Zero-point energy of ⁷Li³²S from local energies

The ²Π state of ⁷Li³²S, not rotating and with electron spin ignored, is modelled in cm⁻¹ on the whole line by

H = −4.219 d²/dx² + V, V = 20140y² − 100y³ + 2000y⁴, y = 1 − e⁻ˣ < 1.

Here x = 1.2(r − 2.159) for a bond length r in Å, and the reduced mass 5.7535 u gives the kinetic coefficient K = 4.219. V was fitted to CCSD(T)/def2-TZVPP energies from 1.81 to 2.76 Å (rms error 4 cm⁻¹ about its unrounded minimum) and made to keep a single well outside that range; the rounded numbers define H.

Enclose the lowest eigenvalue E₀, and test the spectroscopic formulas for ⁷Li³²S against it. All claims are about this model, not about experiment.

Bounds, including any figure marked "at least", are rounded outwards (lower ones down, upper ones up). Slacks and percentages come from the printed numbers.

Expanding, V = 20140(x² − 1.005x³ + 0.6901x⁴ + …). Perturbation theory then gives levels Y₀₀ + ωₑ(v + ½) − ωₑxₑ(v + ½)², with ωₑ = 2√(4.219·20140) = 582.99455, ωₑxₑ = 3.62217 and Dunham's constant Y₀₀ = 0.15971.

A Morse curve D(y − η)² has levels (2v + 1)√(KD)(1 − η) − K(v + ½)². With D = 20167 and η = 1.8×10⁻⁵, V minus that curve is about −6.534×10⁻⁶ + 0.726y − 27y² − 100y³ + 2000y⁴, which is at least −0.11 (lowest at y = −0.073). So

E₀ ≥ √(4.219·20167)·0.999982 − 4.219/4 − 0.11 ≥ 290.52.

For A = d/dx + W(y), H = K A†A + U with U = V − KW² + K(1 − y)dW/dy, so E₀ ≥ min U. A linear W repeats the Morse comparison. A term wy² in W would cancel the −100y³ at w ≈ −0.171, and keeps U bounded below for |w| < √(2000/4.219) = 21.8. Take

W = −0.5025 + 69.14y − 0.17y²,
U ≈ 290.636 + 0.02405y − 27.54y² − 0.8214y³ + 2000y⁴.

U has minima 290.540 at y = −0.083 and 290.543 at y = 0.083, so E₀ ≥ 290.54. That removes 8.7% of the Morse bound's slack. It is still 0.21 under the best upper bound below, 290.7490932. In an uncertified grid solution the discarded K⟨A†A⟩ accounts for 0.00043 cm⁻¹, and the rest is the mean of U above the bound.

From above, take φ = exp(−68.7x − 69.2e⁻ˣ). Integrating by parts, 138.4⟨yⁿ⁺¹⟩ = (1 − n)⟨yⁿ⟩ + n⟨yⁿ⁻¹⟩, so ⟨y⟩ = 0.007225, ⟨y²⟩ = 0.00722543353, ⟨y³⟩ = 5.221×10⁻⁵ and ⟨y⁴⟩ = 0.000155866. The kinetic energy is 4.219·68.7/2, and

E₀ ≤ ⟨H⟩ ≈ 144.922650 + 145.520231 − 0.005221 + 0.311732, at most 290.74940.

The local energy Hφ/φ ≈ 290.9 − 63.27y² − 100y³ + 2000y⁴ has variance σ² = 0.51006. Also V ≥ 20200y² − 1, which puts E₁ above 865.3. Temple's inequality, E₀ ≥ ⟨H⟩ − σ²/(E₁ − ⟨H⟩), then lowers ⟨H⟩ by 0.51006/(865.3 − 290.74940) ≈ 0.000888, to E₀ ≥ 290.74850.

Now multiply φ by a polynomial F(y). Any positive ψ gives Barta's bound E₀ ≥ min Hψ/ψ, which is the factorization with W = −ψ′/ψ; a linear program chooses F for it. Temple's bound uses the F of lowest energy (Ritz's). Each slack is the distance below 290.7490932, relative to the anharmonic shift |E₀ − ωₑ/2| = 0.748.

degree ≤ | Barta | slack | Temple | slack | Ritz (upper) | time
0 | 290.14 | 81% | 290.74850 | 0.079% | 290.74940 | 200 ms
2 | 290.52 | 31% | 290.74862 | 0.063% | 290.74924 | 400 ms
4 | 290.55 | 27% | 290.749081 | 0.0016% | 290.7490960 | 500 ms
6 | 290.7430 | 0.81% | 290.7490931 | 1.3×10⁻⁵% | 290.7490932 | 600 ms
8 | 290.74867 | 0.057% | 290.7490931 | 1.3×10⁻⁵% | 290.7490932 | 1.3 s

Barta's certificate for degree ≤ 4 is F = 1 + 0.003y + 0.03y² + 0.1y³ + 0.02y⁴. Its local energy dips to 290.553 at y = −0.089 and 290.554 at y = 0.079, while φ has an rms width of 0.085 in y. Sturm's theorem shows that neither F nor (H − 290.55)(Fφ)/φ has a root with y ≤ 1.

Barta's bound passes Temple's for φ alone at degree 8. For ⁷Li³²S the best enclosure is 290.7490931 ≤ E₀ ≤ 290.7490932 cm⁻¹. Hence ωₑ/2 = 291.497 is too high by at least 0.74, ωₑ/2 − ωₑxₑ/4 = 290.592 is too low by at least 0.15 and ωₑ/2 − ωₑxₑ/4 + Y₀₀ = 290.75144 is too high by at least 0.0023.

Gaps and ratios use the printed bounds unless stated. Intermediate decimals and uncertified values are each rounded from full precision. The final lower bound is the table's at degree 6, and the worked certificates are lower rungs.